Raising a 2-RDM bound without knowing the answer: 5 electrons in 6 orbitals of the radical [CH2]=[GeH]

The radical CH₃Ge (SMILES [CH2]=[GeH]). Bond lengths in Å: C–H3 1.08. We keep 5 electrons in 6 localized ROHF/def2-SVP orbitals of the doublet, and freeze the other 36. Filled in the mean field: 1 = σ(C–H3), 2 = sp(Ge). Half filled: 3 = p(C). Empty: 4 = p(Ge), 5 = σ*(C–H3), 6 = outer σ(Ge–C–H3). Outer orbitals lie beyond the valence shells.

H = Σ h_pq E_pq + ½ Σ (pq|rs)(E_pq E_rs − δ_qr E_ps), where E_pq = a_p†a_q + b_p†b_q, and a and b annihilate up and down electrons. Our bounds are for this finite model, defined by these rounded integrals, with h_pq = h_qp, (pq|rs) = (qp|rs) = (rs|pq) and all others zero. Repulsion integrals under 10 were replaced by their mean field. All energies are in millihartree.
h11 = −2188, h22 = −1464, h33 = −1658, h44 = −1262, h55 = −1292, h66 = −941, h12 = −2, h13 = 11, h14 = 34, h15 = −116, h16 = 199, h23 = 66, h24 = −36, h26 = −4, h34 = 94, h35 = −24, h36 = 26, h45 = −19, h46 = −49, h56 = 72
(11|11) = 695, (11|22) = 192, (11|33) = 436, (11|44) = 236, (11|55) = 636, (11|66) = 446, (22|22) = 431, (22|33) = 226, (22|44) = 341, (22|55) = 191, (22|66) = 221, (33|33) = 475, (33|44) = 275, (33|55) = 431, (33|66) = 348, (44|44) = 347, (44|55) = 235, (44|66) = 242, (55|55) = 636, (55|66) = 418, (66|66) = 347
(13|13) = 34, (15|15) = 150, (16|16) = 77, (23|23) = 12, (24|24) = 63, (26|26) = 11, (34|34) = 41, (35|35) = 22, (36|36) = 16, (46|46) = 11, (56|56) = 32
(11|13) = −15, (11|14) = −22, (11|16) = −151, (11|23) = −28, (11|24) = 15, (11|26) = 12, (11|34) = −80, (11|35) = 12, (11|46) = 32, (11|56) = −14, (22|15) = 18, (22|23) = 24, (22|26) = −20, (22|34) = 34, (22|36) = −15, (22|46) = −27, (33|14) = −13, (33|15) = 90, (33|16) = −48, (33|23) = −33, (33|24) = 13, (33|34) = −77, (33|46) = 23, (33|56) = −12, (44|15) = 35, (44|16) = −10, (44|34) = 20, (44|46) = −12, (55|13) = −15, (55|14) = −18, (55|16) = −125, (55|23) = −29, (55|24) = 14, (55|26) = 11, (55|34) = −79, (55|46) = 31, (55|56) = −13, (66|14) = −11, (66|15) = 18, (66|16) = −66, (66|23) = −16, (66|24) = 11, (66|34) = −40, (66|46) = 16
(13|14) = −12, (13|35) = 20, (13|45) = −10, (15|34) = −27, (15|35) = −12, (15|36) = −10, (15|56) = −40, (16|34) = 19, (23|24) = 13, (23|34) = 14, (24|26) = −15, (34|46) = −12

We want a good lower bound on the energy E of the lowest doublet, and will compare with a trial state only at the end. The variational 2-RDM (two-electron reduced density matrix) lower bound, or bootstrap, is a semidefinite program. Its unknowns are the one- and two-body moments (expectation values), and it minimizes ⟨H⟩ under conditions that the true state meets. The moments that it finds, the minimizer, need not be those of any state. They can be taken real, and averaged over spin rotations. For an open shell, averaging over rotations makes the program smaller but the bound weaker. We start with the sum rules ⟨N⟩ = 5, ⟨E_pq N⟩ = 5⟨E_pq⟩ and ⟨S²⟩ = ¾, and with ⟨O†O⟩ ≥ 0 for every O that removes two electrons (the P condition), adds two (Q) or moves one (G). At each step we try further conditions, going on to larger ones, up to a limit, if none gains much. We shortlist them by their results, and from that list keep the cheapest that gains at least half as much as the best.

For orbital 1, say, α1 = a1†a1, β1 = b1†b1, α1′ = 1 − α1, n1 = E11, m1 = 2 − n1, S1 is its spin, and s1 and d1 project on single and double occupation. Numbers are computed in floating point unless they are called proved. Proved bounds are rounded outwards. Unproved energies and gains can be off by 1 in their last digit, as we round them so that they add up. Working uses the printed numbers, an expectation value given without working uses the unrounded moments, and a 0 may be a small number rounded.

Step 1. P, Q and G give −5823.940. We show a few of the moments, rounded, in units of 10⁻⁴.
moment | meaning | minimizer
m2 | holes in sp(Ge) | 558
n4 | electrons in p(Ge) | 531
m1 | holes in σ(C–H3) | 232
m2n4 | holes in sp(Ge) times electrons in p(Ge) | 906
m1n5 | holes in σ(C–H3) times electrons in σ*(C–H3) | 394
m1m2 | holes in σ(C–H3) times holes in sp(Ge) | 256
S3·S4 | spin correlation of p(C) and p(Ge) | −60
S2·S3 | spin correlation of sp(Ge) and p(C) | −38
S2·S4 | spin correlation of sp(Ge) and p(Ge) | 30
E42² | a pair from sp(Ge) to p(Ge) | −2605
E51² | a pair from σ(C–H3) to σ*(C–H3) | −1753
E61² | a pair from σ(C–H3) to outer σ(Ge–C–H3) | −900

Erdahl's T1 condition is ⟨O†O + OO†⟩ ≥ 0 for any sum O of products of three annihilators. The three-body terms cancel. T2 is like T1, but for products of a creator followed by two annihilators. The negative eigenvalues of the whole T1 matrix, over spin orbitals, add up to −929 in those units, with most weight on products of the orbitals 234 (19%), 135 (12%), 245 (6%) and 134 (5%). Those of T2 add up to −4695, led by 4†34 (5%), 1†13 (5%), 3†24 (4%) and 5†35 (4%).

To find the numbered tests, we scan thousands of simple inequalities at the minimizer, and pick a few that it breaks, favouring short ones with a large estimated gain.

(1) This tests the amplitude for moving a pair from σ(C–H3) to outer σ(Ge–C–H3) with the T1 operators u = a1b1a5, v = b3a4a5 and w = a5a6b6, writing (u,v) for ⟨u†v + vu†⟩.
(u,u) = ⟨α1β1α5 + α1′β1′α5′⟩ = ⟨α5 + α1′β1′ − α1′α5 − β1′α5⟩ = 101 + 109 − 100 − 97 = 13
(v,v) = ⟨β3α4α5 + β3′α4′α5′⟩ = ⟨1 − β3 − α4 − α5 + β3α4 + β3α5 + α4α5⟩ = 10000 − 5000 − 265 − 101 + 140 + 54 + 41 = 4869
(w,w) = ⟨α5α6β6 + α5′α6′β6′⟩ = ⟨1 − α5 − α6 − β6 + α5α6 + α5β6 + α6β6⟩ = 10000 − 101 − 29 − 29 + 10 + 9 + 25 = 9885
(u,v) = ⟨−a4†b3†b1a1⟩ = −165
(u,w) = ⟨a6†b6†b1a1⟩ = −450
(v,w) = ⟨−a6†b6†b3a4⟩ = 6
For O = 20u + v + w, (O,O) = 400(13) + 4869 + 9885 + 40(−165) + 40(−450) + 2(6) = −4634, which is impossible.

(2) The spin of sp(Ge) can couple to σ*(C–H3) only while that holds one electron, and S2·S5 is −¾ in a singlet and ¼ in a triplet. So S2·S5 ≤ ¼ s5.
⟨¼ s5 − S2·S5⟩ = ¼(17) − 18 = −13.75, which is impossible.

T2′ extends T2 by letting each of its two squares add its own single annihilators, on any of the same orbitals, to O. Braces limit O to some orbitals. Three sets in braces give the orbitals for each of O's three factors. We can ask that a few orbitals have a positive reduced density matrix, with only the electron numbers and spins that the other orbitals can complete. Its higher moments are new unknowns, shared with any other condition on those orbitals.
A condition's cost is its number of Lagrange multipliers: one for an equation or inequality, and r(r + 1)/2 for each spin block with r rows, which makes 2034 for P, Q and G. Its least eigenvalue is that of its matrix at the current minimizer, in the moments' units, with a row for each distinct product of operators. Its gain is the rise in the bound when we add it and solve again. A density matrix has a row for each allowed state. Higher moments are chosen to make the least eigenvalue as large as possible, even where kept conditions share them.
To search for good orbitals for a type of condition, we estimate the gains of many choices, solve with up to three of the most promising, and list the best. Other candidates may just take the orbitals of a numbered test. In all we solve with 15 conditions, and list 7.
condition | cost | least eigenvalue | gain
(2) alone | 1 | – | 0.018
(1) with any coefficients | 6 | −13 | 0.367
(2) for every choice of orbitals | 30 | – | 0.024
T1 on {2,3,4} | 37 | −65 | 0.464
T2′ on {2,5} | 81 | −20 | 0.015
density matrix of {1,3,5} | 104 | −4.3 | 1.598
T2′ on {1,5}†{3}{1,5} | 115 | −57 | 1.170
We keep the density matrix of {1,3,5}, and the bound rises to −5822.342.

Step 2. From here on we mostly pick moments that have changed a lot, or that a test below depends on.
moment | meaning | last minimizer | minimizer
S2·S3 | spin correlation of sp(Ge) and p(C) | −38 | −59
S2·S5 | spin correlation of sp(Ge) and σ*(C–H3) | 18 | 29
S3·S4 | spin correlation of p(C) and p(Ge) | −60 | −80
E32 | an electron from sp(Ge) to p(C) | −681 | −715
E43 | an electron from p(C) to p(Ge) | 482 | 522

The negative eigenvalues of T1 add up to −846, led by 234 (24%), 334 (7%), 125 (6%) and 245 (6%). Those of T2 add up to −4197, led by 4†34 (7%), 4†24 (5%), 2†23 (5%) and 3†24 (5%).

(3) X = α3 + α4 − α2′ takes integer values, so X(X − 1) ≥ 0.
⟨½X(X − 1)⟩ = ⟨α2′ − α2′α3 − α2′α4 + α3α4⟩ = 283 − 166 − 219 + 89 = −13, which is impossible.

(4) W = S4·S5 − 3 S2·S5 vanishes unless σ*(C–H3) has an unpaired electron. If only orbital 4 has one too, W ≥ −¾, and if only 2 has, W ≥ −¾. If both have, W is −½ in the quartet and ½ ± ½√13 in the doublets. So, rounding down, W ≥ −(11/8) s5.
⟨(11/8) s5 + S4·S5 − 3 S2·S5⟩ = (11/8)(33) + 4 − 3(29) ≈ −38, which is impossible.

(5) This tests the amplitude for moving an electron from sp(Ge) to p(Ge) with the T1 operators u = b2a3a4, v = a3b3a4 and w = a2b2a3.
(u,u) = ⟨β2α3α4 + β2′α3′α4′⟩ = ⟨β2′ − β2′α3 − β2′α4 + α3α4⟩ = 8
(v,v) = ⟨α3β3α4 + α3′β3′α4′⟩ = ⟨1 − α3 − β3 − α4 + α3β3 + α3α4 + β3α4⟩ = 12
(w,w) = ⟨α2β2α3 + α2′β2′α3′⟩ = ⟨α3 + α2′β2′ − α2′α3 − β2′α3⟩ = 4917
(u,v) = ⟨b3†b2 − b3†b2α3 − b3†b2α4⟩ = −25
(u,w) = ⟨−a4†a2β2′ + a4†a2α3⟩ = 286
(v,w) = ⟨−a4†b3†b2a2⟩ = 118
For O = 13u + 9v − w, (O,O) = 169(8) + 81(12) + 4917 + 234(−25) − 26(286) − 18(118) = −8169, which is impossible.

Doublet or quartet limits O to that spin.
We solve with 19 conditions, and list 12.
condition | cost | least eigenvalue | gain
(3) alone | 1 | – | 0.050
T1 on {3}{2,3}{2,4} | 16 | −51 | 0.242
density matrix of {2,4,5} | 104 | −2.8 | 0.050
density matrix of {2,3,4} | 104 | −6.8 | 0.691
(4) for every choice of orbitals | 120 | – | 0.030
(5) for every choice of orbitals | 120 | – | 0.149
T1 on {2,4}{2,3,5}{3,4,5} | 181 | −68 | 0.666
T1 on {2,3,4,6} | 220 | −69 | 0.996
T2′ on {2,4}†{2,3}{3,4} | 231 | −77 | 0.474
density matrices of {1,3,4}, {1,5,6} and {2,3,4} | 312 | −6.8 | 1.137
quartet T2 on {2,3,4,5,6}†{2,4,6}{3,4,6} | 465 | −45 | 0.420
T2′ on {2,3,4}†{2,3}{2,3,4} | 510 | −89 | 0.616
We keep the density matrix of {2,3,4}, and the bound rises to −5821.651.

Step 3.
moment | meaning | last minimizer | minimizer
d4 | p(Ge) doubly occupied | 213 | 158
m1m2 | holes in σ(C–H3) times holes in sp(Ge) | 257 | 267
m2n5 | holes in sp(Ge) times electrons in σ*(C–H3) | 202 | 193
S4·S5 | spin correlation of p(Ge) and σ*(C–H3) | 4 | −24
E63 | an electron from p(C) to outer σ(Ge–C–H3) | 80 | 76

The negative eigenvalues of T1 add up to −670, led by 234 (15%), 135 (7%), 145 (6%) and 124 (6%). Those of T2 add up to −3506, led by 2†14 (5%), 4†34 (4%), 3†24 (4%) and 4†26 (3%).

(6) X = α2′ + α5 − α1′ takes integer values, so X(X − 1) ≥ 0.
⟨½X(X − 1)⟩ = ⟨α1′ − α1′α2′ − α1′α5 + α2′α5⟩ = 110 − 69 − 88 + 42 = −5, which is impossible.

(7) This tests the amplitude for moving an electron from p(C) to p(Ge) with the T1 operators u = b1a4a5, v = a1b3a5, w = a1b4a5 and x = b1a3a5.
(u,u) = ⟨β1α4α5 + β1′α4′α5′⟩ = ⟨β1′ − β1′α4 − β1′α5 + α4α5⟩ = 110 − 62 − 84 + 35 = −1, which is already impossible
(v,v) = ⟨α1β3α5 + α1′β3′α5′⟩ = ⟨α1′ − α1′β3 − α1′α5 + β3α5⟩ = 110 − 53 − 88 + 49 = 18
(w,w) = ⟨α1β4α5 + α1′β4′α5′⟩ = ⟨α1′ − α1′β4 − α1′α5 + β4α5⟩ = 110 − 62 − 88 + 51 = 11
(x,x) = ⟨β1α3α5 + β1′α3′α5′⟩ = ⟨β1′ − β1′α3 − β1′α5 + α3α5⟩ = 110 − 53 − 84 + 44 = 17
(u,v) = ⟨−a4†b1†b3a1⟩ = −15
(u,w) = ⟨−a1†b4†b1a4⟩ = 6
(u,x) = ⟨−a4†a3β1′ + a4†a3α5⟩ = −5 + 21 = 16
(v,w) = ⟨−b4†b3α1′ + b4†b3α5⟩ = −5 + 16 = 11
(v,x) = ⟨−a1†b3†b1a3⟩ = −5
(w,x) = ⟨−a1†b4†b1a3⟩ = −15
For O = 2u + v − w − x, (O,O) = 4(−1) + 18 + 11 + 17 + 4(−15) − 4(6) − 4(16) − 2(11) − 2(−5) + 2(−15) = −148, which is impossible.

We solve with 17 conditions, and list 9.
condition | cost | least eigenvalue | gain
(7) alone | 1 | – | 0.028
(6) for every choice of orbitals | 60 | – | 0.004
T2′ on {4,6} | 81 | −4.1 | 0.005
density matrix of {1,5,6} | 104 | −0.84 | 0.319
T1 on {1,3,4,5} | 220 | −27 | 0.059
density matrices of {1,3,4}, {1,5,6} and {2,3,4} | 312 | −3.2 | 0.446
T1 on {3,4}{2,3,5}{2,3,6} | 345 | −19 | 0.184
density matrices of {1,3,4}, {1,5,6}, {3,4,6} and {4,5,6} | 416 | −3.2 | 0.709
T1 on {1,3,4,5,6} | 875 | −28 | 0.471
We keep the density matrices of {1,3,4}, {1,5,6} and {2,3,4}, and the bound rises to −5821.205.

Step 4. The unit is now 10⁻⁵.
moment | meaning | last minimizer | minimizer
m1m2 | holes in σ(C–H3) times holes in sp(Ge) | 2666 | 2320
S1·S4 | spin correlation of σ(C–H3) and p(Ge) | 90 | −105
S4·S5 | spin correlation of p(Ge) and σ*(C–H3) | −236 | −75
E31 | an electron from σ(C–H3) to p(C) | 662 | 1915
E31E45 | electrons from σ(C–H3) to p(C) and from σ*(C–H3) to p(Ge) | 372 | 523

The negative eigenvalues of T1 add up to −4467, led by 234 (18%), 245 (8%), 125 (8%) and 135 (7%). Those of T2 add up to −24753, led by 4†34 (4%), 4†26 (4%), 2†14 (4%) and 3†24 (3%).

(8) This tests the amplitude for moving two electrons from σ(C–H3) and σ*(C–H3) to p(C) and p(Ge) with the T1 operators u = b2a3a4, v = a1b2a5 and w = a2b3a4.
(u,u) = ⟨β2α3α4 + β2′α3′α4′⟩ = ⟨β2′ − β2′α3 − β2′α4 + α3α4⟩ = 2649 − 1228 − 2117 + 943 = 247
(v,v) = ⟨α1β2α5 + α1′β2′α5′⟩ = ⟨α5 + α1′β2′ − α1′α5 − β2′α5⟩ = 902 + 585 − 852 − 503 = 132
(w,w) = ⟨α2β3α4 + α2′β3′α4′⟩ = ⟨α2′ − α2′β3 − α2′α4 + β3α4⟩ = 2649 − 1228 − 1864 + 1471 = 1028
(u,v) = ⟨−a3†a4†a5a1⟩ = −136
(u,w) = ⟨−a2†b3†b2a3⟩ = −500
(v,w) = 0
For O = 2u + v + w, (O,O) = 4(247) + 132 + 1028 + 4(−136) + 4(−500) + 2(0) = −396, which is impossible.

(9) X = α1′ + β2′ − α5 − α6 takes integer values, so X(X − 1) ≥ 0.
⟨½X(X − 1)⟩ = ⟨α5 + α6 + α1′β2′ − α1′α5 − α1′α6 − β2′α5 − β2′α6 + α5α6⟩ = 902 + 259 + 585 − 852 − 240 − 503 − 215 + 16 = −48, which is impossible.

We solve with 16 conditions, and list 10.
condition | cost | least eigenvalue | gain
(9) alone | 1 | – | 0.010
(8) with any coefficients | 6 | −71 | 0.035
T1 on {2}{1,3}{4,5} | 46 | −162 | 0.063
T2′ on {2,5} | 81 | −341 | 0.006
T2′ on {4,6}†{3,4}{3,4,6} | 274 | −137 | 0.118
density matrices of {1,3,4}, {1,5,6}, {3,4,6} and {4,5,6} | 416 | −15 | 0.263
density matrices of {1,4,6}, {2,3,6}, {2,4,6} and {3,4,6} | 416 | −15 | 0.556
density matrix of {1,2,5,6} | 846 | −11 | 0.412
T1 on {1,2,3,4,6} | 875 | −225 | 0.476
T1 on {1,2,3,4}{1,2,3,4}{2,3,4,5,6} | 1514 | −334 | 0.626
We keep the density matrices of {1,4,6}, {2,3,6}, {2,4,6} and {3,4,6}, and the bound rises to −5820.649.

Step 5. The unit is now 10⁻⁴.
moment | meaning | last minimizer | minimizer
m2 | holes in sp(Ge) | 530 | 510
m2n5 | holes in sp(Ge) times electrons in σ*(C–H3) | 162 | 186
n4n6 | electrons in p(Ge) times electrons in outer σ(Ge–C–H3) | 65 | 25
S1·S2 | spin correlation of σ(C–H3) and sp(Ge) | −2 | 9
E51E63 | electrons from σ(C–H3) to σ*(C–H3) and from p(C) to outer σ(Ge–C–H3) | 151 | 184

The negative eigenvalues of T1 add up to −442, led by 234 (22%), 125 (11%), 135 (8%) and 245 (7%).

(10) This tests the amplitude for moving two electrons from σ(C–H3) and σ*(C–H3) to p(C) and p(Ge) with the T1 operators u = a1b2a5, v = b2a3a4, w = a2b3a4 and x = b2a4a5.
(u,u) = ⟨α1β2α5 + α1′β2′α5′⟩ = ⟨α5 + α1′β2′ − α1′α5 − β2′α5⟩ = 91 + 51 − 86 − 53 = 3
(v,v) = ⟨β2α3α4 + β2′α3′α4′⟩ = ⟨β2′ − β2′α3 − β2′α4 + α3α4⟩ = 255 − 118 − 205 + 92 = 24
(w,w) = ⟨α2β3α4 + α2′β3′α4′⟩ = ⟨α2′ − α2′β3 − α2′α4 + β3α4⟩ = 255 − 118 − 181 + 142 = 98
(x,x) = ⟨β2α4α5 + β2′α4′α5′⟩ = ⟨β2′ − β2′α4 − β2′α5 + α4α5⟩ = 255 − 205 − 53 + 40 = 37
(u,v) = ⟨−a3†a4†a5a1⟩ = −15
(u,w) = 0
(u,x) = ⟨a4†a1β2′ − a4†a1α5⟩ = 7 − 1 = 6
(v,w) = ⟨−a2†b3†b2a3⟩ = −48
(v,x) = ⟨a5†a3β2′ − a5†a3α4⟩ = −11 − (−20) = 9
(w,x) = ⟨a5†b2†b3a2⟩ = 0
For O = 4u + 4v + 2w − x, (O,O) = 16(3) + 16(24) + 4(98) + 37 + 32(−15) + 16(0) − 8(6) + 16(−48) − 8(9) − 4(0) = −507, which is impossible.

We solve with 9 conditions, and list 6.
condition | cost | least eigenvalue | gain
(10) with any coefficients | 10 | −14 | 0.064
T1 on {2}{4,5}{1,3,4} | 81 | −22 | 0.088
density matrix of {1,2,5} | 104 | −2.5 | 0.056
T1 on {2}{1,4,5,6}{2,3,5,6} | 345 | −23 | 0.144
T1 on {1,2,3,4}{1,2,3,4}{2,3,4,5,6} | 1514 | −38 | 0.397
density matrices of {1,3,4,5} and {1,3,4,6} | 1692 | −0.94 | 0.809
We keep the density matrices of {1,3,4,5} and {1,3,4,6}, and the bound rises to −5819.840.

We stop here, at our limit of five steps.

How much is still missing? The bound has risen by 4.100, while the sum of T2's negative eigenvalues, in units of 10⁻⁴, has gone from −4695 to −561. But that sum can't see what T2 itself misses, so a small one doesn't mean a small gap. To know, we need an upper bound.
A configuration lists the number of electrons in each orbital. The upper bound comes from a trial state, here the lowest doublet eigenvector, at −5819.100. Its main configurations, with their weights rounded down, are 221000 95.7%, 201200 1.3%, 211100 1.2%, 021020 0.69%, 212000 0.26%, 021002 0.11%. So the gap was 4.840 and is now 0.740, with 85% of it closed.

These five additions cost 2628. Leaving out each addition in turn would lose 0.000, 0.000, 0.206, 0.030 and 0.809. So the density matrix of {1,3,5}, for one, could now be dropped. For comparison, P, Q and G would leave 1.931 with all of T1 at a cost of 2695, or 0.082 with all of T2′ at a cost of 30201.

For the member of the multiplet with Sz = S, which S₊ annihilates, instead of the average over rotations, P, Q and G alone would cost 5772 and leave an energy gap of 1.834.

For the conditions that we kept, the Lagrange multipliers write H as a constant plus terms with nonnegative expectation values (a sum-of-squares certificate, too long to print). Rounding them and the trial state, checking in exact arithmetic and rounding the result outwards proves −5819.841 ≤ E ≤ −5819.099.
Evaluating the certificate in the trial state shows where the remaining gap is, rounded so as to add up: 0.031 in P, 0.091 in Q, 0.233 in G, 0.059 in the density matrix of {2,3,4}, 0.089 in the density matrices of {1,3,4}, {1,5,6} and {2,3,4}, 0.037 in the density matrices of {1,4,6}, {2,3,6}, {2,4,6} and {3,4,6} and 0.200 in the density matrices of {1,3,4,5} and {1,3,4,6}. The other condition has under 0.001.